Closed-form bounds for p-quaterphenyl in the Hubbard model

The molecule is C₂₄H₁₈, with the SMILES c1ccc(-c2ccc(-c3ccc(-c4ccccc4)cc3)cc2)cc1. Its 24 carbons, numbered in that order, have one π orbital each, and the 27 bonds are 1–2–…–18, 19–20, 21–22, 23–24, 1–24, 4–23, 5–22, 8–21, 9–20, 12–19 and 13–18. The Hamiltonian is H = −t Σ hᵢⱼ + U Σ nᵢ↑nᵢ↓, where hᵢⱼ = Σσ (c†ᵢσ cⱼσ + h.c.) hops along a bond. Here t = 1 and U = 12, so energies are in units of t.

We bracket E₀, the lowest energy of this finite lattice model with 24 π electrons, from the bond graph and its spectrum. Working figures are rounded, while bounds come from interval arithmetic.

Bounds are rounded outwards (lower ones down, upper ones up), and working figures to the nearest. Gaps and percentages come from the printed bounds, and a percentage after “at least” is rounded down.

The graph is bipartite, with the 12 atoms 1, 3, 5, 7, 9, 11, 13, 15, 17, 19, 21 and 23 on one sublattice and 12 on the other, so by Lieb's theorem the ground state has spin 0. Its adjacency matrix A has no zero eigenvalues, and the eigenvalues are ±x, where y = x² solves y¹² − 27y¹¹ + 315y¹⁰ − … + 256 = 0. So x = 2.37513, 2.25940, 2.07165, 1.81973, 1.51522, 1.17519, 1 (four times), 0.82845 and 0.53613. Dropping the repulsion gives E₀ ≥ −2Σx ≥ −33.162.

At half filling the repulsion equals 6Σ(nᵢ − 1)². Shared equally among each atom's bonds, it leaves 27 dimers, whose lowest states are singlets at w/2 − √(w²/4 + 4), with w the mean of 12/degree over the two ends.

degrees | bonds | w | energy ≥
2 and 2 | 12 | 6 | −0.6056
2 and 3 | 12 | 5 | −0.7016
3 and 3 | 3 | 4 | −0.8285

These add up to −18.1719. Give each atom all of its repulsion and half of each hop. Its d neighbours act as one orbital with hopping √d/2, so that star's lowest energy is 3 − √(9 + d). With 18 of degree 2 and six of degree 3, E₀ ≥ −18×0.3167 − 6×0.4642 = −8.4858.

Langer and Mattis's bound splits H − 72 by spin, into two copies of Tσ + 3Σsᵢ(nᵢσ − ½), where Tσ is one spin's hopping and sᵢ = 2nᵢ,−σ − 1 = ±1 is conserved. With s the diagonal matrix of those signs, each is at least −½tr√(A² + 9 − 3(As + sA)). Changing sign on one sublattice reverses only the last term, so by concavity it can be dropped:
E₀ ≥ 72 − tr√(A² + 9) ≈ 72 − 2(3.8264 + 3.7556 + 3.6458 + 3.5088 + 3.3609 + 3.2220 + 4×3.1623 + 3.1123 + 3.0475) = −8.2570, and the certified bound is E₀ ≥ −8.257.

For upper bounds, let the two spins fill the negative levels of −A with opposite staggered potentials ±Δ. At Δ = 5.8, with ω = √(x² + Δ²), each eigenvalue ±x contributes −x²/ω to the hopping energy and Δ/ω to the total staggered moment.

x | eigenvalues | ω | x²/ω | Δ/ω
2.37513 | 2 | 6.26747 | 0.90008 | 0.92541
2.25940 | 2 | 6.22454 | 0.82012 | 0.93180
2.07165 | 2 | 6.15887 | 0.69684 | 0.94173
1.81973 | 2 | 6.07877 | 0.54475 | 0.95414
1.51522 | 2 | 5.99466 | 0.38299 | 0.96753
1.17519 | 2 | 5.91786 | 0.23337 | 0.98008
1.00000 | 8 | 5.88558 | 0.16991 | 0.98546
0.82845 | 2 | 5.85887 | 0.11714 | 0.98995
0.53613 | 2 | 5.82473 | 0.04935 | 0.99575

The hopping energy is −8.84856, and the moment per atom is m = 0.969019. Each atom's double occupancy is (1 − mᵢ²)/4, and uneven moments only lower the total, so this spin-density wave's repulsion is at most 72(1 − m²) ≈ 4.39216, and E₀ ≤ −4.456.

A product of singlets puts the six-electron ground state on the hexagons {1, 2, 3, 4, 23, 24}, {5, 6, 7, 8, 21, 22}, {9, 10, 11, 12, 19, 20} and {13, 14, 15, 16, 17, 18} (at most −1.3998 each). The other three bonds average to zero, so E₀ ≤ −5.599.

With the product of singlets, −8.257 ≤ E₀ ≤ −5.599, a gap of 47% of that state's binding energy from separate atoms. A matrix-product state of bond dimension 200 reaches −5.946, so at least 13% of that gap is on the upper side. The ground state is also a trial state at any other U′, with energy E₀ + (U′ − 12)D, where D = Σ⟨nᵢ↑nᵢ↓⟩. Langer and Mattis's bound is −13.257 at U′ = 6.5 and −3.855 at U′ = 27.5, so (−3.855 + 5.946)/15.5 ≤ D ≤ (−5.946 + 13.257)/5.5. The mean double occupancy D/24 therefore lies between 0.005 and 0.056.